Sum-rule bounds on the polarizability of cyclic P₃⁺

P₃⁺ is an equilateral triangle in the yz plane with a vertex on the z axis. It has P–P = 2.12 Å. Ĥ is the Coulomb Hamiltonian of 8 electrons (36 more are frozen) in 8 orbitals: 5a₁′² 2a₂″² 6e′⁴ of Hartree–Fock (RHF) in aug-cc-pVDZ, and the 4 virtual combinations spanning their coupled response to an electric field along x. Its rounded integrals define a finite-basis problem, not the continuum one. Energies are in Eh, with totals counted from E(RHF) = −1021.945 Eh. The Fock levels are 5a₁′ −0.666, 2a₂″ −0.633, 6e′ −0.608, v₁ −0.056, v₂ −0.045 and v₃ 0.042. Percentages are uncertified weights of vectors in excitations i → a of the RHF determinant (only the largest are listed).

ψ is the lowest of 480 ¹A₁ states (in C₂v). An excited state n, at ω above it, has strength s = |⟨n|X|ψ⟩|², where X sums the electrons' coordinates. Bound α_xx = 2Σs/ω in atomic units, from the sums m_k = Σsωᵏ, which are expectation values in ψ, and a sharp floor under ω. Bounds are rounded outwards. Widths are taken from the printed bounds; other table entries, intermediate steps and diagnostics use unrounded values.

X takes ψ into 444 excited ¹B₁ states, as 48% 2a₂″ → v₂, 30% 6e′ → v₁ and 20% 5a₁′ → v₃. The lowest (95% 6e′ → v₁) has ω ≥ Δ = 0.325. Both ψ and Δ come from an untimed diagonalization, and are then verified. The sums are m₀ = 7.89277, m₁ = 3.65387, m₂ = 1.71956 and m₃ = 0.824216. Putting every ω at Δ gives Unsöld's α_xx ≤ 2m₀/Δ = 15.786/0.325 ≈ 48.6. The mean is a₁ = m₁/m₀ = 0.46294, so by convexity α_xx ≥ 15.786/0.46294 ≈ 34.09. With the variance b₁² = m₂/m₀ − a₁² ≈ 0.00355, the worst case is a 2×2 matrix with elements a₁, b₁ and a* that has one level at Δ. That needs a* = 0.325 + 0.00355/(0.46294 − 0.325) ≈ 0.351, so α_xx ≤ 15.786/(0.46294 − 0.00355/0.3508) ≈ 34.87. From m₃ the true element is a₂ ≈ 0.5417, and 15.786/(0.46294 − 0.00355/0.5417) > 34.588 is a lower bound again. In general the sums through m_2k fix k Lanczos steps, and α_xx = 2m₀/(a₁ − b₁²/(a₂ − b₂²/…)). As the derivatives of 1/ω alternate in sign, this is too low when cut off after a_k (Gauss), and too high when closed by the a* that puts a pole at Δ (Radau):
k | a_k | b_k | a* | α_xx ≥ | ≤ | width/middle
1 | 0.4629 | 0.05960 | 0.3508 | 34.09 | 34.87 | 2.3%
2 | 0.5417 | 0.1707 | 0.4777 | 34.588 | 34.652 | 0.18%
3 | 0.9886 | 0.3475 | 0.5614 | 34.6170 | 34.6257 | 0.025%

The 3 steps take 1 ms. At k = 2, Gauss puts the rounded strengths 6.121 at 0.431 and 1.771 at 0.574, and Radau 0.605 at 0.325, 6.975 at 0.465 and 0.313 at 0.693. The uncertified spectrum's main lines are 0.211 at 0.349 (74% 6e′ → v₁), 4.21 at 0.419 (69% 2a₂″ → v₂) and 3.38 at 0.518 (89% 5a₁′ → v₃). Radau's pole at Δ gives 11% of its bound, but that level is dark. The upper side has 47% of the unrounded slack. The oscillator strengths sum to 2m₁ = 7.31, against 8 active electrons.

For comparison, coupled Hartree–Fock with all electrons and all of aug-cc-pVDZ gives α_xx = 41.7 (uncertified). At a frequency ν < 0.325, 2/ω becomes 1/(ω − ν) + 1/(ω + ν). At k = 3, the ν² coefficient of α_xx lies in [173.31, 174.18], and α_xx(ν) in:
ν | k = 1 | k = 2 | k = 3
0.098 | [35.6, 36.8] | [36.32, 36.45] | [36.369, 36.390]
0.2 | [41.9, 45.0] | [43.24, 43.84] | [43.40, 43.55]
0.29 | [56.1, 79.6] | [60.2, 68.6] | [61.1, 64.3]